Rydberg blockade on a 19-site patch of the Lieb lattice, at detuning Δ = 0

19 atoms sit on a square grid of spacing 1 (dots are empty):
  .  .  .  .  1  .  .
  .  2  3  4  5  6  7
  .  .  8  .  9  .  .
 10 11 12 13 14 15  .
  .  . 16  . 17  .  .
  .  . 18 19  .  .  .
A radius of 1.6 blockades 35 pairs. No such pair may be doubly excited. In units of half the Rabi frequency, H = −Σ σˣᵢ − Δk on the allowed configurations, where k counts excited atoms and Δ = 0. Bound the lowest energy E₀.

Bounds, including those on Hψ/ψ, ⟨k⟩ and the cliques' levels, are rounded outwards (lower ones down, upper ones up). Widths come from the printed bounds.

Keeping the blockade only inside the cliques {1,4,5}, {2,3}, {6,7}, {8,12,13}, {9}, {10,11}, {14,15,17}, {16,18,19} enlarges the space, which can only lower the energy. Each clique is then a superatom whose drive grows as √size, with lowest level −√3 > −1.733, −√2 > −1.415 and −√1 = −1, so E₀ ≥ −4×1.733 − 3×1.415 − 1 = −12.177.

Off-diagonal elements are ≤ 0, so E₀ ≥ min Hψ/ψ for any ψ > 0 (Barta). The N(k) configurations with k excitations leave at most F(k) atoms free to be excited. Take ψ = 0.63ᵏ. Then Hψ/ψ (last column) is lowest for an excited set that leaves the most free:
k | N | such a set | its free atoms | F | −k/0.63 − 0.63F ≥
0 | 1 | {} | {1…19} | 19 | −11.97
1 | 19 | {7} | {1…5,8…19} | 17 | −12.3
2 | 136 | {7,10} | {1…5,8,9,12…19} | 15 | −12.63
3 | 474 | {1,7,10} | {2,3,8,9,12…19} | 12 | −12.33
4 | 867 | {1,2,7,10} | {9,12…19} | 9 | −12.02
5 | 833 | {2,7,10,12,18} | {1,4,5,9,14,15,17} | 7 | −12.35
6 | 394 | {1,2,7,10,12,18} | {9,14,15,17} | 4 | −12.05
7 | 75 | {1,7,9,10,12,17,18} | {2,3} | 2 | −12.38
8 | 2 | {1,2,7,9,10,12,17,18} | {} | 0 | −12.7
So this ψ gives E₀ ≥ −12.70. From above, ψ = 0.6ᵏ weights the rows by N×0.36ᵏ ≈ 1, 6.84, 17.6, 22.1, 14.6, 5.04, 0.858, 0.0588, 0.000564. The unrounded weights give ⟨k⟩ ≥ 2.899, so E₀ ≤ −(2/0.6)⟨k⟩ ≤ −9.66.

Now let ψ be any function of k. Barta gives E₀ ≥ −12.26 if every ratio r(k) = ψ(k+1)/ψ(k) has F(k)r(k) ≤ 12.26 − k/r(k−1). Rounding each down:
  r(0) = 12.26/19 → 0.645
  r(1) = (12.26 − 1/0.645)/17 → 0.629
  r(2) = (12.26 − 2/0.629)/15 → 0.605
  r(3) = (12.26 − 3/0.605)/12 → 0.608
  r(4) = (12.26 − 4/0.608)/9 → 0.631
  r(5) = (12.26 − 5/0.631)/7 → 0.619
  r(6) = (12.26 − 6/0.619)/4 → 0.641
  r(7) = (12.26 − 7/0.641)/2 → 0.669
and finally 12.26 − 8/0.669 ≈ 0.30 ≥ 0. This is a tridiagonal eigenproblem with squared off-diagonals (k+1)F(k) = 19, 34, 45, 48, 45, 42, 28, 16. Rayleigh's upper bound replaces F(k) by its mean (k+1)N(k+1)/N(k), giving 19, 2²×136/19 ≈ 28.6, 3²×474/136 ≈ 31.4, 4²×867/474 ≈ 29.3, 5²×833/867 ≈ 24.0, 6²×394/833 ≈ 17.0, 7²×75/394 ≈ 9.33, 8²×2/75 ≈ 1.71.

Barta's and Rayleigh's bounds, each optimized separately, with parameters counted after symmetry and widths relative to the 10.0175 that driving provably gains:
  ψ(k), from the two tridiagonal eigenvalues (8 parameters): [−12.2552, −9.6885], 26%
  a factor per excited atom (19 parameters, 0.1 s): [−11.5735, −9.9788], 16%
  × a function of k (26 parameters, 0.2 s): [−11.0761, −9.9833], 11%
  × a factor per free atom (41 parameters, 0.9 s): [−10.2013, −10.0151], 1.9%
  × pair factors at distance 2 in the blockade graph (87 parameters, 8 s): [−10.1425, −10.0156], 1.3%
  eigenvector (all 2801 configurations): [−10.0176, −10.0175]

Eigenvectors also give E₀ ≥ −9.2782 at Δ = −0.25 and −10.8404 at 0.25. By concavity in Δ, the ground state's ⟨k⟩ lies between 4(10.0175 − 9.2782) = 2.9572 and 4(10.8404 − 10.0175) = 3.2916.